Two qubits with YY coupling, and two modes with transverse coupling

With Pauli matrices X, Y, Z and untruncated oscillators a and b, in units of a's quantum,
H = Z₁ + Z₂ + 0.25Y₁Y₂ + a†a + b†b + 0.4(X₁ − X₂)(a + a†) + 0.6X₁(b + b†).
Bound the ground energy E from below, by sums of squares and by constraints on the ground state's moments.

Bounds are rounded outwards (lower ones down, upper ones up). Gaps and percentages come from the printed numbers, unless stated otherwise.

H is real and commutes with Z₁Z₂(−1)^(a†a + b†b). A Ritz state with up to 10 quanta gives E ≤ −2.28003432, which is S ≈ 0.264 below the uncoupled level at −2.016. Dropping the squares A†A with A = 0.4(X₁ − X₂) + a and A†A with A = 0.6X₁ + b leaves −0.68 + Z₁ + Z₂ + 0.32X₁X₂ + 0.25Y₁Y₂, so E ≥ −2.6813, a gap of 1.5 S.

Any other squares A†A may be dropped too, if what remains acts on the qubits alone. Letting A combine a, a†, b, b† and qubit operators of the same symmetry gives −2.3024, closing 94% of that gap. Further terms in A, the best pair first, with the runners-up in brackets:
Z₁b and Z₁b†: −2.2864, 98% closed (in their place, the pair with Z₁Z₂b would reach about −2.2887 and that with X₁X₂b −2.2928).
X₁X₂a and X₁X₂a†: −2.2838, 99% closed (in their place, the pair with Z₁Z₂a would reach about −2.2838 and that with Z₁a −2.2845).

Pruned and rounded, such a certificate is H = R + Σ Qᵢⱼvᵢ†vⱼ, with Q positive semidefinite and given by its lower triangle:
v = (X₁, iY₁, X₂, iY₂, a, a†, b, Z₁b, Z₁b†),
Q = [0.511; −0.5, 0.609; 0, −0.07, 0.555; −0.079, 0.125, −0.5, 0.48; 0.302, −0.094, −0.282, 0.113, 0.927; 0.098, −0.094, −0.118, 0.113, 0, 0.073; 0, 0, 0, 0, 0, 0, 0.001; −0.165, 0.433, 0.017, 0.024, 0.051, 0.002, 0, 0.925; −0.165, 0.167, −0.017, 0.024, −0.002, −0.051, 0, 0, 0.074].
Expanding reproduces H's terms with oscillators, for example:
X₁a: 0.302 + 0.098 = 0.4
X₂a: −0.282 − 0.118 = −0.4
X₁b: 0.433 + 0.167 = 0.6
a†a: 0.927 + 0.073 = 1
b†b: 0.001 + 0.925 + 0.074 = 1
iY₁a: 0.094 − 0.094 = 0
iY₂a: −0.113 + 0.113 = 0
iY₁b: 0.165 − 0.165 = 0
Z₁X₂b: 0.017 − 0.017 = 0
iZ₁Y₂b: −0.024 + 0.024 = 0
What remains is R = −2.302, so E ≥ −2.302. This short version closes 95% of the first gap.

Allowing every A that is linear in the oscillators is the same as minimizing ⟨H⟩ over moments of degree 2 with all ⟨A†A⟩ ≥ 0, and gives −2.28065. An eigenstate also has ⟨[H, O]⟩ = 0, which that optimum violates. Of the most violated cases, these four gain most, with shares from unrounded bounds:
[H, X₁X₂b²] = −1.2X₂b − 2X₁X₂b² + 2i(X₁Y₂b² + Y₁X₂b²) has the mean −0.047. Imposed alone, it closes 21% of what is left.
[H, X₁X₂b†a] = 0.6X₂a + 0.4(X₁b† − X₂b†) + 2i(X₁Y₂b†a + Y₁X₂b†a) has the mean 0.0044. Imposed alone, it closes 6.2% of what is left.
[H, X₂b] = −0.6X₁X₂ − X₂b + 2iY₂b − 0.5iY₁Z₂b has the mean 0.0095. Imposed alone, it closes 5.2% of what is left.
[H, Z₁X₂b] = −0.6iY₁X₂ − Z₁X₂b + 2iZ₁Y₂b − 0.8i(Y₁X₂ab + Y₁X₂a†b) − 1.2i(Y₁X₂b² + Y₁X₂b†b) has the mean 0.011. Imposed alone, it closes 4.8% of what is left.
A ground state has ⟨O†[H, O]⟩ ≥ 0 as well, since O cannot lower its energy. The cases that limit the fourth moments are
O = a²: ⟨0.8(X₁a†²a − X₂a†²a) + 2a†²a²⟩ ≤ 0.
O = ab: ⟨0.6X₁a†b†a + 0.4(X₁a†b†b − X₂a†b†b) + 2a†b†ab⟩ ≤ 0.
O = b²: ⟨1.2X₁b†²b + 2b†²b²⟩ ≤ 0.

In the table O runs over the products whose commutator fits the degree, and ⟨Oᵢ†[H, Oⱼ]⟩ is a positive matrix.
constraints | moments | lower bound | gap/S | time
degree 2: squares | 65 | −2.28065 | 0.0023 | 10 ms
and [H, O] | 65 | −2.28025 | 8.2e-4 | 20 ms
and O†[H, O] | 65 | −2.28022 | 7.0e-4 | 40 ms
degree 4: squares alone | 291 | −2.28065 | 0.0023 | 0.2 s
and O†[H, O] for O = a², ab, b² | 291 | −2.280045 | 4.0e-5 | 0.1 s
and [H, O] | 291 | −2.2800383 | 1.5e-5 | 0.2 s
and O†[H, O] | 291 | −2.28003433* | 3.8e-8 | 0.6 s
*Proved, but the solver was too inaccurate to tell whether these constraints give more.
Squares of degree 4 alone gain nothing, as their quartic terms cannot cancel. The solver's residuals are bounded with the ground state's ‖aᵏψ‖ ≤ 0.8ᵏ and ‖bᵏψ‖ ≤ 0.6ᵏ, which follow from taking those powers for O. Maximizing ⟨H⟩ under the last row's constraints gives E ≤ −2.2800343 with no trial state.

With ⟨H⟩ held below the Ritz bound, the sixth row encloses these moments of the equal mixture of ground states:
moment | first row's optimum (uncertified) | proved
⟨Z₁⟩ | −0.841 | [−0.8425, −0.8423]
⟨Z₂⟩ | −0.944 | [−0.9443, −0.9442]
⟨Y₁Y₂⟩ | −0.090 | [−0.0904, −0.0902]
⟨X₁a⟩ | −0.220 | [−0.2197, −0.2196]
⟨X₂a⟩ | 0.190 | [0.1901, 0.1902]
⟨X₁b⟩ | −0.271 | [−0.2679, −0.2678]
⟨a²⟩ | 0.164 | [0.1639, 0.1640]
⟨a†a⟩ | 0.092 | [0.0921, 0.0922]
⟨b†b⟩ | 0.089 | [0.0862, 0.0863]